The three lowest ¹D° levels of He, with the repulsion screened at κ = 0.4

Two electrons move in continuous space around a fixed nucleus of charge 2. In atomic units,
H = p₁²/2 + p₂²/2 − 2/r₁ − 2/r₂ + exp(−0.4r₁₂)/r₁₂.
The ¹D° sector has L = 2, odd parity and symmetry in the positions of 1 and 2. It has no s orbitals, so its continuum starts at E∞ = −0.5, the 2p energy of He⁺. Enclose its lowest levels E₁ ≤ E₂ ≤ E₃, relative to the binding energies Bₖ = E∞ − Eₖ, taking the bound on E₄ from a homotopy.

Bounds and the final ranges are rounded outwards (lower ends down, upper ends up), but Ritz values along the path to the nearest. Gaps, shortfalls and margins come from the printed numbers, unless stated otherwise.

The start. Dropping exp(−0.4r₁₂)/r₁₂ leaves the hydrogenic H(0), whose lowest ¹D° levels are at least −0.72223 (2p3d), −0.62500 (2p4d), −0.58000 (2p5d), −0.55556 (2p6d), −0.54082 (2p7d), −0.53125 (2p8d), −0.52470 (2p9d), −0.52000 (2p10d), −0.51653 (2p11d) and −0.51389 (2p12d).

The homotopy. H(t) = H(0) + t × exp(−0.4r₁₂)/r₁₂ increases with t, so a lower bound on a level holds for all later t. Each step picks a t at which level j is still under the known bound ρ on level j + 1, and bounds level j by Temple's inequality, Eⱼ ≥ ⟨H⟩ − σ²/(ρ − ⟨H⟩), for a function of 170 terms with variance σ². It starts from H(0)'s level 5, and rounds each bound down:
t | known | ⟨H(t)⟩ | σ² | new
1 | E₅ ≥ −0.54082 | −0.553267 | 7.84e-8 | E₄ ≥ −0.55328
So the index falls from 5 to 4, and that level's Ritz value at t = 1 is −0.55327.

The lowest Ritz values along the path, in the homotopy's space of 170 terms:
t | E₁ | E₂ | E₃ | E₄
0 | −0.72222 | −0.62500 | −0.58000 | −0.55556
0.25 | −0.71538 | −0.62271 | −0.57892 | −0.55495
0.5 | −0.70902 | −0.62054 | −0.57788 | −0.55437
0.75 | −0.70311 | −0.61847 | −0.57689 | −0.55381
1 | −0.69761 | −0.61650 | −0.57594 | −0.55327

Temple and Lehmann. Take the bound on E₄ as ρ = −0.55328. No level lies between E₃ and ρ, so (H − E₃)(H + 0.55328) ≥ 0. Any ψ with ⟨H⟩ < −0.55328 and variance σ² then gives E₃ ≥ ⟨H⟩ − σ²/(−0.55328 − ⟨H⟩). Temple's bound uses the third Rayleigh–Ritz function, and Lehmann's the function that maximizes the right-hand side, among
ψ = [Aw₂P(Ω) + Aw₁P(Ω − 2)] exp(−r₁ − 0.34r₂) + Aw₂P(Ω − 2) exp(−1.5r₁ − 1.5r₂) + (1 ↔ 2),
where wⱼ = xⱼ + iyⱼ, A = w₁z₂ − z₁w₂, and each P(n) is any polynomial of degree n in r₁, r₂, r₁₂ (absent for n < 0). The table gives the Ritz upper bound, that function's variance, the two lower bounds, and the gap from Lehmann to Ritz.
Ω | terms | Ritz | σ² | Temple | Lehmann | gap/B₃ | seconds
1 | 4 | −0.313 | 0.0408 | – | – | – | 0.05
2 | 12 | −0.5745 | 1.14e-4 | −0.5799 | −0.5785 | 0.053 | 0.1
3 | 28 | −0.57588 | 5.96e-5 | −0.5786 | −0.5770 | 0.015 | 0.2
4 | 55 | −0.575924 | 2.35e-5 | −0.5770 | −0.575958 | 4.5e-4 | 0.5
5 | 96 | −0.575933 | 4.37e-6 | −0.57613 | −0.575952 | 2.5e-4 | 1
6 | 154 | −0.5759349 | 5.69e-7 | −0.575961 | −0.5759420 | 9.4e-5 | 2
Up to Ω = 1 the Ritz value exceeds −0.55328, so no lower bound is given. Interval arithmetic certifies −0.5759420 ≤ E₃ ≤ −0.5759349, and the upper bound gives the scale B₃ ≈ 0.07593.

A certificate of 10 terms:
ψ = (1 − 0.187r₂ + 0.016r₁₂ − 0.00255r₂r₁₂ + 0.000651r₂³ + 0.0000465r₂r₁₂²) Aw₂ exp(−r₁ − 0.34r₂) + (−0.0541 + 0.00467r₂) Aw₁ exp(−r₁ − 0.34r₂) + (−0.708 + 0.566r₁₂) Aw₂ exp(−1.5r₁ − 1.5r₂) + (1 ↔ 2)
has ⟨H⟩ ≈ −0.57218 and σ² ≈ 9.41e-5. Subtracting 9.41e-5/0.0189 gives E₃ ≥ −0.5772, which is 0.017 B₃ short of the upper bound. Refitting without each term in turn, with unrounded coefficients, multiplies the shortfall by 11, 15, 1.2, 1.2, 28, 1.1, 1.2, 1.2, 1.1, 1.2.

Where the slack in E₃ is. By quadrature, each range of the larger distance holds these shares of the Ritz function's probability and variance:
max(r₁, r₂) | probability at Ω = 5 | σ² at Ω = 2 | σ² at Ω = 5
below 1 | < 0.1% | 1.0% | 14.7%
1 to 4 | 4.3% | 52.0% | 55.2%
4 to 20 | 51.4% | 37.4% | 27.6%
20 to 50 | 44.3% | 9.6% | 2.5%
above 50 | < 0.1% | < 0.1% | < 0.1%

Level 2. The lower bound on E₃, rounded down, now serves as ρ = −0.576, with
ψ = [Aw₂P(Ω) + Aw₁P(Ω − 2)] exp(−r₁ − 0.55r₂) + Aw₂P(Ω − 2) exp(−1.5r₁ − 1.5r₂) + (1 ↔ 2).
Ω | terms | Ritz | σ² | Temple | Lehmann | gap/B₂ | seconds
1 | 4 | −0.6064 | 0.00214 | −0.677 | −0.674 | 0.58 | 0.06
2 | 12 | −0.6162 | 1.21e-4 | −0.6193 | −0.6181 | 0.016 | 0.2
3 | 28 | −0.61648 | 1.39e-5 | −0.61683 | −0.61670 | 0.0019 | 0.2
4 | 55 | −0.616495 | 1.87e-6 | −0.616542 | −0.616528 | 2.8e-4 | 0.6
5 | 96 | −0.61649613 | 2.26e-7 | −0.6165018 | −0.6165000 | 3.3e-5 | 2
6 | 154 | −0.616496205 | 2.33e-8 | −0.61649679 | −0.61649660 | 3.4e-6 | 3
So −0.61649660 ≤ E₂ ≤ −0.616496205, and the upper bound gives the scale B₂ ≈ 0.1165.

A certificate of 9 terms:
ψ = (1 − 0.08r₂ + 0.12r₁₂ − 0.016r₂r₁₂ + 0.000097r₁r₁₂ − 0.0047r₁₂² − 0.0018r₂³ + 0.00062r₂r₁₂²) Aw₂ exp(−r₁ − 0.55r₂) + (−0.031) Aw₁ exp(−r₁ − 0.55r₂) + (1 ↔ 2)
has ⟨H⟩ ≈ −0.616468 and σ² ≈ 1.68e-5. Subtracting 1.68e-5/0.040468 gives E₂ ≥ −0.61689, which is 0.0034 B₂ short of the upper bound. Refitted without each term in turn, the shortfall grows by factors of 21, 3.4, 7.9, 3.7, 1.0, 2.2, 24, 2.9, 1.4.

What mattered for E₂. With the space at Ω = 5 restricted in one way at a time, the unrounded bounds lie this far from the unrounded Ritz value at Ω = 6, in units of B₂:
restriction | terms | Ritz above | Lehmann below
full space | 96 | 5.7e-7 | 3.2e-5
without exp(−1.5r₁ − 1.5r₂) | 76 | 1.9e-6 | 8.6e-5
no r₁₂ in P | 41 | 0.0010 | 0.0052
even powers of r₁₂ in P | 60 | 1.5e-4 | 0.0036
P linear in r₁₂ | 68 | 2.9e-5 | 0.0012
P quadratic in r₁₂ | 84 | 1.6e-6 | 1.0e-4
only the factor Aw₂ | 76 | 7.6e-7 | 4.0e-5

Level 1. The lower bound on E₂, rounded down, now serves as ρ = −0.6165, with
ψ = [Aw₂P(Ω) + Aw₁P(Ω − 2)] exp(−r₁ − 0.73r₂) + Aw₂P(Ω − 2) exp(−1.5r₁ − 1.5r₂) + (1 ↔ 2).
Ω | terms | Ritz | σ² | Temple | Lehmann | gap/B₁ | seconds
0 | 1 | −0.686 | 0.00306 | −0.731 | −0.731 | 0.23 | 0.04
1 | 4 | −0.6971 | 2.70e-4 | −0.7005 | −0.6994 | 0.012 | 0.08
2 | 12 | −0.697602 | 1.61e-5 | −0.69781 | −0.69775 | 7.5e-4 | 0.3
3 | 28 | −0.697610 | 2.45e-6 | −0.697641 | −0.697634 | 1.2e-4 | 0.6
4 | 55 | −0.6976117 | 4.11e-7 | −0.6976168 | −0.6976156 | 2.0e-5 | 1
5 | 96 | −0.69761183 | 5.82e-8 | −0.69761255 | −0.69761239 | 2.8e-6 | 2
So −0.69761239 ≤ E₁ ≤ −0.69761183, and the upper bound gives the scale B₁ ≈ 0.1976.

A certificate of 8 terms:
ψ = (1 + 0.11r₁₂ + 0.026r₂² − 0.0054r₁r₂ + 0.0067r₁r₁₂ − 0.007r₁₂²) Aw₂ exp(−r₁ − 0.73r₂) + (0.16 − 0.026r₂) Aw₁ exp(−r₁ − 0.73r₂) + (1 ↔ 2)
has ⟨H⟩ ≈ −0.697581 and σ² ≈ 2.57e-5. Subtracting 2.57e-5/0.081081 gives E₁ ≥ −0.69790, which is 0.0015 B₁ short of the upper bound. Refitted without each term in turn, the shortfall grows by factors of 18, 9.2, 12, 1.3, 1.4, 3.9, 1.5, 1.4.

Uncertified moments of three trial functions for E₁, where a cusp is the mean logarithmic slope of ψ/A at contact:
function | Ritz, Ω = 2 | Lehmann, Ω = 2 | Ritz, Ω = 5
⟨r₁⟩ = ⟨r₂⟩ | 4.217 | 4.202 | 4.220
⟨r₁₂⟩ | 6.692 | 6.664 | 6.697
⟨1/r₁₂⟩ | 0.1685 | 0.1691 | 0.1685
cusp in r₁ (Kato's value: −1) | −1.000 | −1.000 | −0.9996

What the starting level buys:
start at t = 0 | steps in t | E₄ ≥ | margin over E₃'s upper bound, in B₃
E₄ ≥ −0.55556 | none | −0.55556 | 0.27
E₅ ≥ −0.54082 | 1 | −0.55328 | 0.30
E₆ ≥ −0.53125 | 1, 1 | −0.55328 | 0.30
E₇ ≥ −0.5247 | 1, 1, 1 | −0.55328 | 0.30
E₈ ≥ −0.52 | 1, 1, 1, 1 | −0.55328 | 0.30
E₉ ≥ −0.51653 | 1, 1, 1, 1, 1 | −0.55328 | 0.30
E₁₀ ≥ −0.51389 | 1, 1, 1, 1, 1, 1 | −0.55328 | 0.30

What follows. One unit of energy is about 27.211 eV, and the approximate values come from the lower ends. The last 2 columns show how far each lower bound falls short of the best upper one, divided by that level's scale.
k | Bₖ | ≈ Bₖ in eV | H(0) | Lehmann
1 | 0.19761183 to 0.19761239 | 5.38 | 0.12 | 2.8e-6
2 | 0.116496205 to 0.116496600 | 3.17 | 0.073 | 3.4e-6
3 | 0.0759349 to 0.0759420 | 2.07 | 0.054 | 9.4e-5
The fourth ¹D° level is bound by at most 0.054.